Casimir inequalities for a spin-1 Heisenberg strip with three sites, two triangles and one square per cell

Each cell n ∈ ℤ has spins aₙ, bₙ and cₙ of length 1 (ħ = 1), and

H = Σₙ [aₙ·bₙ + aₙ·cₙ + cₙ·aₙ₊₂ + aₙ·bₙ₊₁ + bₙ·aₙ₊₁ + bₙ·bₙ₊₁].

Bound the ground-state energy per cell, e, in exact rationals by adding angular momenta.

Bounds are rounded outwards (lower ones down, upper ones up), but a fraction's decimal after ≈ is rounded to the nearest. The gap and percentages come from the printed bounds, and the one after “at most” is rounded up.

Averaged over n, let x = ⟨aₙ·bₙ⟩, y = ⟨aₙ·cₙ + cₙ·aₙ₊₂⟩/2, z = ⟨aₙ·bₙ₊₁ + bₙ·aₙ₊₁⟩/2 and u = ⟨bₙ·bₙ₊₁⟩, so that e = x + 2y + 2z + u. A block here is two groups of spins, with one coupling inside each and one between them. The pairs in a group of total length A add up to [A(A + 1) − Σs(s + 1)]/2, and groups of lengths A ≥ B have a scalar product in [−B(A + 1), AB]. A block's lowest level, averaged over its images under the lattice's symmetries, is a linear inequality on the means, and a linear program combines these.

Single bonds give x ≥ −2, y ≥ −2, z ≥ −2 and u ≥ −2, so e ≥ −2 − 4 − 4 − 2 = −12.

Blocks of three spins:
- With b₁ + a₂ of length 0, 1 or 2, b₂·(b₁ + a₂) + 2 b₁·a₂ is at least 0 − 4 = −4, −2 − 2 = −4 or −3 + 2 = −1, so x + 2z + u ≥ −4 (the last optimum had −8).
- c₁·(a₁ + a₃) ≥ −1×(2 + 1), so y ≥ −3/2 (was −2).
Then e = (x + 2z + u) + 2y ≥ −4 − 3 = −7. An optimal point is x = −1, y = −3/2, z = −3/2, u = 0.

Blocks of four spins:
- With b₁ + b₂ of length 0, 1 or 2, 2 (a₁ + a₂)·(b₁ + b₂) + 3 b₁·b₂ is at least 0 − 6 = −6, −6 − 3 = −9 or −12 + 3 = −9, so 4x + 4z + 3u ≥ −9 (was −10).
- With a₂ + b₂ of length 0, 1 or 2, 2 (b₁ + b₃)·(a₂ + b₂) + 3 a₂·b₂ is at least 0 − 6 = −6, −6 − 3 = −9 or −12 + 3 = −9, so 3x + 4z + 4u ≥ −9.
- a₃·(c₁ + b₂ + c₃) ≥ −1×(3 + 1), so 2y + z ≥ −4 (was −9/2).
Then e = (1/7)(4x + 4z + 3u) + (1/7)(3x + 4z + 4u) + (2/7)y + (6/7)(2y + z) ≥ −9/7 − 9/7 − 3/7 − 24/7 = −45/7 ≈ −6.4286. An optimal point is x = −5/7, y = −3/2, z = −1, u = −5/7. Such blocks of five or six gain nothing in x, y, z and u alone.

Bring in the uncoupled p = ⟨bₙ·cₙ + cₙ·bₙ₊₂⟩/2, q = ⟨cₙ·bₙ₊₁⟩, r = ⟨bₙ·cₙ₊₁ + cₙ·bₙ₊₃⟩/2 and t = ⟨bₙ·bₙ₊₂⟩, which must cancel in the end:
- With b₁ + b₂ + c₂ + b₃ of length 0, 1, 2, 3 or 4, 3 a₂·(b₁ + b₂ + c₂ + b₃) + b₁·b₂ + b₁·c₂ + b₁·b₃ + b₂·c₂ + b₂·b₃ + c₂·b₃ is at least −4, −9, −10, −10 or −9, so 3x + 3y + 6z + 2u + p + q + r + t ≥ −10.
- With b₁ + b₂ + b₃ of length 0, 1, 2 or 3, −2 c₂·(b₁ + b₂ + b₃) + b₁·b₂ + b₁·b₃ + b₂·b₃ is at least 0 − 3 = −3, −2 − 2 = −4, −4 + 0 = −4 or −6 + 3 = −3, so 2u − 2p − 2q − 2r + t ≥ −4.
- b₁·b₃ ≤ 1×1, so t ≤ 1.
Then e = (1/3)(3x + 3y + 6z + 2u + p + q + r + t) + y + (1/6)(2u − 2p − 2q − 2r + t) − (1/2)t ≥ −10/3 − 3/2 − 2/3 − 1/2 = −6. An optimal point is x = 1/2, y = −3/2, z = −1, u = −3/2, p = −1/4, q = 1/2, r = 3/4, t = 1.

All two-group blocks of up to six among nine consecutive spins (ordered a₁, b₁, c₁, a₂, …), with 18 unknowns, give e ≥ −11/2 = −5.5 from 4 inequalities, a separate certificate that is not printed. The uncoupled p, q, r and t were picked with hindsight, by trying subsets of the means in this program's certificate.

From above, take products of blocks in which two groups at full length are coupled to their least total spin. The projection theorem gives the moments, and a bond between blocks has their product. Periods of 1, 2 and 3 cells were searched.
- Single spins, repeated every cell: point a₁ up and b₁, c₁ down. Then x = −1, y = −1, z = −1 and u = 1, so e ≤ −4.
- Pairs: nothing lower was found.
- Up to four spins, repeated every three cells: couple b₁ + c₂ + b₃ (spin 3) with a₂ to total spin 2, pointing down, so that, for example, ⟨b₁·a₂⟩ = −4/3, ⟨bᶻ₁⟩ = −8/9 and ⟨aᶻ₂⟩ = 2/3; likewise c₁ + b₂ + c₃ with a₃, pointing down; point a₁ up. Then x = (−8/9 − 2×16/27)/3 = −56/81, y = (−2×8/9 − 3×4/3 − 16/27)/6 = −86/81, z = (−3×4/3 − 2×8/9 − 16/27)/6 = −86/81 and u = 64/81, so e ≤ −112/27 ≈ −4.1481.

Numerically, weighted clusters of 8 spins certify e ≥ −5.935 (0.2 s for the best cluster tried), and a matrix-product state of bond dimension 32 certifies e ≤ −5.214 (2 s). The gap between the rational bounds −11/2 (from all two-group blocks) and −112/27 is 1.35, about 26% of |e| ≈ 5.214. By the numerical bounds, the rational lower bound's own error is at most 22% of that gap.

The matrix-product state has x = 0.007, y = −1.253, z = −1.025, u = −0.666, p = −0.043, q = 0.843, r = 0.767 and t = 0.876 (uncertified). Its excess over −6, which includes its own error, is the sum of each inequality's slack times its multiplier:

inequality | slack | multiplier | product
3x + 3y + 6z + 2u + p + q + r + t ≥ −10 | 1.223 | 1/3 | 0.408
y ≥ −3/2 | 0.247 | 1 | 0.247
2u − 2p − 2q − 2r + t ≥ −4 | 0.410 | 1/6 | 0.068
t ≤ 1 | 0.124 | 1/2 | 0.062

These products, from the rounded means, add up to 0.785.

With coupling J on the u bonds, e = x + 2y + 2z + Ju. Keep to coupled pairs. Other blocks then matter too:
- a₃·(c₁ + b₂ + c₃ + b₄) ≥ −1×(4 + 1), so y + z ≥ −5/2.
- a₃·(c₁ + b₂ + b₃ + c₃) ≥ −1×(4 + 1), so x + 2y + z ≥ −5.
- a₃·(c₁ + b₂ + b₃ + c₃ + b₄) ≥ −1×(5 + 1), so x + 2y + 2z ≥ −6.
- b₂·(b₁ + b₃) ≥ −1×(2 + 1), so u ≥ −3/2.

J | optimal x, y, z, u | e ≥
0 to 3/4 | −1, −3/2, −1, −1/3 | −6 − (1/3)J
3/4 to 4/3 | −5/7, −3/2, −1, −5/7 | −40/7 − (5/7)J
4/3 to 4 | 1/3, −3/2, −1, −3/2 | −14/3 − (3/2)J